Two-dimensional H₂⁺ at a bond length of 0.6 in a trap: bounding the mean inverse distance from a nucleus from both sides by a moment bootstrap

An electron moves in the xz plane around two fixed nuclei on the z axis: A, of charge 1, at z = −0.3, and B, of charge 1, at z = 0.3. Its distances are a from A, b from B and r from the origin. A harmonic trap of frequency 3 is centred on the origin. E is the ground-state energy. In atomic units, without the constant Coulomb energy between A and B,
  H = −∇²/2 + V, with V = −1/a − 1/b + 9r²/2.
Take it as known from a trial state that E ≤ −3.52011. The trial state's other means are not bounds, however. The task is to bound the mean inverse distance from a nucleus in the exact state, without a basis set.

Use the elliptic coordinates λ = 5(a + b)/3 and μ = 5(a − b)/3, and let p = λ² − μ², so that λ ≥ 1, −1 ≤ μ ≤ 1 and V = 81(−1 + λ² + μ²)/200 − 20λ/(3p). The lowest state is unique and has no nodes, so it is a function of λ and μ that is even in μ. With Δ = ∇²,
  |∇λ|² = 100(λ² − 1)/(9p), |∇μ|² = 100(1 − μ²)/(9p), ∇λ·∇μ = 0, Δλ = 100λ/(9p), Δμ = −100μ/(9p).
The quantity to bound is the mean of O = 10λ/(3p). In the trial state, which comes from a large variational calculation, this mean is about 3.84 (computed).

Let ψ be the lowest state, ⟨X⟩ the mean of X with weight |ψ|², and g = ∇ ln ψ. For any function f, ⟨f(H − E)⟩ = 0, which after integrating by parts reads
  ⟨f|g|²/2 + f(V − E) − Δf/4⟩ = 0.
For any vector field Y, integrating by parts gives
  ⟨Y·g + div Y/2⟩ = 0,
where div(h∇v) = ∇h·∇v + hΔv. Here Y and ∇f must stay bounded near the charges, have no jumps, and grow at most like a power, so that no boundary term is left. The bootstrap keeps a few of these identities, forgets that they come from a wave function, and allows any probability distribution of the configuration and of g that satisfies them. The bound is the most extreme mean of any allowed distribution. An identity that this distribution already satisfies can't improve it alone. One that it violates may not either, if other distributions tie with it. To prove a bound, add the identities with multipliers, so that f and Y become sums. Completing the square in g gives
  ⟨f(V − E) − Δf/4 + div Y/2 − |Y|²/(2f)⟩ ≤ 0, provided that f ≥ 0.
As f ≥ 0, this stays true with E raised to −3.52011. Call the function in these brackets U. Then if O + U ≥ C everywhere, ⟨O⟩ ≥ C, and if O − U ≤ C everywhere, ⟨O⟩ ≤ C. “Proved” means that this was verified rigorously for all configurations by Bernstein subdivision. Proved bounds are rounded outwards. Limits are for ε → 0⁺, and a vanishing probability can still add to a mean that is large there. The distributions are rounded, so they meet even the kept identities only to within about 3% of their terms.

Each round scans a list of 26 simple identities for single additions, taking each f with its matching Y. It also looks for groups, by adding all the identities up to some degree and, if they gain, dropping the least useful in turn. It sets aside additions that gain too little, are numerically doubtful, or would bring more than 6 new identities or 14 in all. Of the rest it keeps the one with the largest estimate of ln(old gap/new gap)/(n + 1), even if another has a better bound. Here n is the number of identities added, and the gap is to the trial state's mean of O. Any other additions shown are picked afterwards, and only if their bounds are worse and don't nearly tie. The tests on the distributions also come afterwards, and play no part in the choice.

First the lower bound. Start with (1) and (2):
  (1) f = 1: ⟨|g|²⟩/2 + 81⟨−1 + λ² + μ²⟩/200 − 20⟨λ/p⟩/3 − E = 0.
  (2) Y = ∇λ: ⟨∇λ·g⟩ + 50⟨λ/p⟩/9 = 0.
With f = 0.78 and Y = 0.4∇λ, ⟨O⟩ ≥ 2.73 is proved.

Round 1. Some of the candidate identities:
  (3) Y = μ∇μ: ⟨μ∇μ·g⟩ + 50⟨1/p⟩/9 − 100⟨μ²/p⟩/9 = 0.
  (4) Y = λ∇λ: ⟨λ∇λ·g⟩ + 100⟨λ²/p⟩/9 − 50⟨1/p⟩/9 = 0.
Adding identities to those kept so far would give (computed):
  (3): no gain (meaning under about 1% of what is left to gain)
  (4): ⟨O⟩ ≥ 3.47
Keep (4). With f = 0.98 and Y = (0.38 + 0.2λ)∇λ, ⟨O⟩ ≥ 3.44 is proved.
The allowed distribution with the smallest ⟨O⟩ is about this one (computed), which no wave function has:
  probability 0.56 at λ = 2.05, μ = 1 (on the axis, 0.32 from B), with g = −0.806∇λ
  probability 0.32 at λ = 1, μ = 0 (between A and B, in the midplane), with g = −0.592∇λ
  probability 0.12 at λ = 2, μ = 0 (in the midplane), with g = −0.796∇λ
  probability 0.6ε at λ = 1 + ε, μ = 1 (at B), with g = −0.592∇λ

Round 2. Some of the candidate identities, tested on this distribution with E = −3.52011:
  (5) f = λ: ⟨λ|g|²⟩/2 − 25⟨λ/p⟩/9 − 20⟨λ²/p⟩/3 + 81⟨λ(−1 + λ² + μ²)⟩/200 − E⟨λ⟩ = 0.
    Here the left side is 4.78 − 2.88 − 9.83 + 2.25 + 6.01 ≈ 0.33.
  (6) Y = λμ∇μ: ⟨λμ∇μ·g⟩ + 50⟨λ/p⟩/9 − 100⟨λμ²/p⟩/9 = 0.
    Here the left side is 0 + 5.77 − 7.32 ≈ −1.55.
  (3) as above.
    Here the left side is 0 + 4.58 − 5.28 ≈ −0.70.
Adding identities to those kept so far would give (computed):
  (5): ⟨O⟩ ≥ 3.47
  (6): no gain
  (3): ⟨O⟩ ≥ 3.60
Keep (3). With f = 4.173 and Y = (2.71 + 0.7λ)∇λ − μ∇μ, ⟨O⟩ ≥ 3.58 is proved.
The allowed distribution with the smallest ⟨O⟩ is about this one (computed), which no wave function has:
  probability 0.55 at λ = 1.85, μ = 1 (on the axis, 0.26 from B), with g = −0.96∇λ + 0.24∇μ
  probability 0.44 at λ = 1, μ = 0 (between A and B, in the midplane), with g = −0.817∇λ
  probability 0.01 at λ = 1.9, μ = 0 (in the midplane), with g = −0.968∇λ
  probability 0.43ε at λ = 1 + ε, μ = 1 (at B), with g = −0.817∇λ + 0.24∇μ

Round 3. Some of the candidate identities, tested on this distribution with E = −3.52011:
  (7) Y = μ³∇μ: ⟨μ³∇μ·g⟩ + 50⟨μ²/p⟩/3 − 200⟨μ⁴/p⟩/9 = 0.
    Here the left side is 0 + 7.37 − 9.82 ≈ −2.45.
  (8) Y = μ²∇λ: ⟨μ²∇λ·g⟩ + 50⟨λμ²/p⟩/9 = 0.
    Here the left side is −5.87 + 3.53 ≈ −2.34.
  (5) as above.
    Here the left side is 5.28 − 3.00 − 9.61 + 1.43 + 5.20 ≈ −0.70.
  (9) f = λ²: ⟨λ²|g|²⟩/2 − 50⟨(λ² − 1)/p⟩/9 − 50⟨λ²/p⟩/9 − 20⟨λ³/p⟩/3 + 81⟨λ²(−1 + λ² + μ²)⟩/200 − E⟨λ²⟩ = 0.
    Here the left side is 9.8 − 3.1 − 8.0 − 14.1 + 2.6 + 8.3 ≈ −4.5.
  (10) Y = λ²∇λ: ⟨λ²∇λ·g⟩ + 50⟨λ³/p⟩/3 − 100⟨λ/p⟩/9 = 0.
    Here the left side is −20.4 + 35.2 − 12.0 ≈ 2.8.
  (11) f = μ²: ⟨μ²|g|²⟩/2 − 50⟨(1 − μ²)/p⟩/9 + 50⟨μ²/p⟩/9 − 20⟨λμ²/p⟩/3 + 81⟨μ²(−1 + λ² + μ²)⟩/200 − E⟨μ²⟩ = 0.
    Here the left side is 2.82 − 2.46 + 2.46 − 4.23 + 0.76 + 1.94 ≈ 1.29.
Adding identities to those kept so far would give (computed):
  (7): ⟨O⟩ ≥ 3.640
  (8): no gain
  (5): no gain
  (9) and (10): ⟨O⟩ ≥ 3.782
  (8) and (11): ⟨O⟩ ≥ 3.648
Keep (9) and (10). Leaving one of them out would give, for example (computed):
  (9) alone: no gain
With f = 7.3025 + 0.0173λ² and Y = (5.126 + 0.989λ + 0.11λ²)∇λ − 1.98μ∇μ, ⟨O⟩ ≥ 3.78 is proved.
The allowed distribution with the smallest ⟨O⟩ is about this one (computed), which no wave function has:
  probability 0.5791 at λ = 1.11, μ = 0.55 (0.17 from B), with g = −0.868∇λ + 0.15∇μ
  probability 0.32 at λ = 2.22, μ = 1 (on the axis, 0.37 from B), with g = −1.06∇λ + 0.27∇μ
  probability 0.1 at λ = 1.21, μ = 1 (on the axis, 0.063 from B), with g = −0.885∇λ + 0.27∇μ
  probability 0.0009 at λ = 7, μ = 1 (on the axis, 1.8 from B), with g = −2.14∇λ + 0.24∇μ

Round 4. Some of the candidate identities, tested on this distribution with E = −3.52011:
  (8) as above.
    Here the left side is −5.20 + 3.62 ≈ −1.58.
  (6) as above.
    Here the left side is 0.44 + 6.30 − 7.23 ≈ −0.49.
  (11) as above.
    Here the left side is 2.66 − 2.41 + 2.70 − 4.34 + 0.75 + 2.10 ≈ 1.46.
  (5) as above.
    Here the left side is 5.85 − 3.15 − 9.90 + 1.75 + 5.21 ≈ −0.24.
Adding identities to those kept so far would give (computed):
  (8): ⟨O⟩ ≥ 3.791
  (6): ⟨O⟩ ≥ 3.791
  (8) and (11): ⟨O⟩ ≥ 3.791
  (5) and (6): ⟨O⟩ ≥ 3.809
  (5): ⟨O⟩ ≥ 3.785
Keep (5) and (6). With f = 6.834 + 0.43λ + 0.0051λ² and Y = (5.007 + 1.213λ + 0.166λ²)∇λ + (−1.82μ − 0.14λμ)∇μ, ⟨O⟩ ≥ 3.808 is proved.

Now the upper bound. Start with (1) and (2).
With f = 0.74 and Y = 1.5∇λ, ⟨O⟩ ≤ 13.7 is proved.
The allowed distribution with the largest ⟨O⟩ is about this one (computed), which no wave function has:
  probability 1 at λ = 1.13, μ = 1 (on the axis, 0.039 from B), with g = −2.03∇λ

Round 1. Some of the candidate identities, tested on this distribution with E = −3.52011:
  (12) f = λ³: ⟨λ³|g|²⟩/2 − 50⟨λ(λ² − 1)/p⟩/3 − 25⟨λ³/p⟩/3 − 20⟨λ⁴/p⟩/3 + 81⟨λ³(−1 + λ² + μ²)⟩/200 − E⟨λ³⟩ = 0.
    Here the left side is 33.0 − 18.8 − 43.4 − 39.3 + 0.7 + 5.1 ≈ −62.7.
  (13) Y = λ³∇λ: ⟨λ³∇λ·g⟩ + 200⟨λ⁴/p⟩/9 − 50⟨λ²/p⟩/3 = 0.
    Here the left side is −33 + 131 − 77 ≈ 21.
  (3) as above.
    Here the left side is 0 + 20.1 − 40.1 ≈ −20.0.
  (8) as above.
    Here the left side is −22.6 + 22.7 ≈ 0.1.
Adding identities to those kept so far would give (computed):
  (12) and (13): no gain
  (3): ⟨O⟩ ≤ 4.9
  (8): no gain
Keep (3). With f = 1 and Y = 1.2∇λ − 0.7μ∇μ, ⟨O⟩ ≤ 4.89 is proved.
The allowed distribution with the largest ⟨O⟩ is about this one (computed), which no wave function has:
  probability 1 at λ = 1.23, μ = 0.81 (0.13 from B), with g = −1.2∇λ + 0.567∇μ

Round 2. Some of the candidate identities, tested on this distribution with E = −3.52011:
  (6) as above.
    Here the left side is 2.5 + 8.0 − 10.5 ≈ 0.0.
  (4) as above.
    Here the left side is −9.8 + 19.6 − 6.5 ≈ 3.3.
Adding identities to those kept so far would give (computed):
  (6): no gain
  (4): ⟨O⟩ ≤ 4.24
Keep (4). With f = 2.71 and Y = (2.3 + 0.4λ)∇λ − 1.2μ∇μ, ⟨O⟩ ≤ 4.25 is proved.
The allowed distribution with the largest ⟨O⟩ is about this one (computed), which no wave function has:
  probability 0.7 at λ = 1.75, μ = 0.78 (0.29 from B), with g = −1.11∇λ + 0.345∇μ
  probability 0.3 at λ = 1, μ = 0.78 (between A and B, 0.066 from B), with g = −0.996∇λ + 0.345∇μ

Round 3. Some of the candidate identities, tested on this distribution with E = −3.52011:
  (7) as above.
    Here the left side is 0.7 + 10.7 − 8.6 ≈ 2.8.
  (9) as above.
    Here the left side is 12.8 − 3.3 − 9.1 − 15.3 + 2.4 + 8.6 ≈ −3.9.
  (10) as above.
    Here the left side is −22.2 + 38.2 − 14.1 ≈ 1.9.
  (5) as above.
    Here the left side is 7.4 − 3.5 − 10.9 + 1.4 + 5.4 ≈ −0.2.
Adding identities to those kept so far would give (computed):
  (7): ⟨O⟩ ≤ 4.01
  (9) and (10): ⟨O⟩ ≤ 4.17
  (5): no gain
Keep (7). With f = 3.3 and Y = (2.7 + 0.5λ)∇λ + (0.09μ³ − 1.45μ)∇μ, ⟨O⟩ ≤ 4.019 is proved.
The allowed distribution with the largest ⟨O⟩ is about this one (computed), which no wave function has:
  probability 0.44 at λ = 1.76, μ = 1 (on the axis, 0.23 from B), with g = −1.08∇λ + 0.412∇μ
  probability 0.41 at λ = 1, μ = 0.54 (between A and B, 0.14 from B), with g = −0.97∇λ + 0.23∇μ
  probability 0.15 at λ = 1.75, μ = 0.55 (0.36 from B), with g = −1.08∇λ + 0.24∇μ
  probability 0.32ε at λ = 1 + ε, μ = 1 (at B), with g = −0.97∇λ + 0.412∇μ

Round 4. Some of the candidate identities, tested on this distribution with E = −3.52011:
  (9) as above.
    Here the left side is 11.2 − 3.1 − 8.6 − 14.5 + 2.2 + 7.9 ≈ −4.9.
  (10) as above.
    Here the left side is −20.5 + 36.2 − 13.4 ≈ 2.3.
  (6) as above.
    Here the left side is 0.66 + 6.68 − 8.07 ≈ −0.73.
Adding identities to those kept so far would give (computed):
  (9) and (10): ⟨O⟩ ≤ 3.919
  (6): no gain
Keep (9) and (10). Leaving one of them out would give, for example (computed):
  (9) alone: no gain
With f = 7.9724 + 0.012λ² and Y = (6.224 + 1.05λ + 0.1λ²)∇λ + (0.11μ³ − 2.934μ)∇μ, ⟨O⟩ ≤ 3.922 is proved.

Together, 3.808 ≤ ⟨O⟩ ≤ 3.922.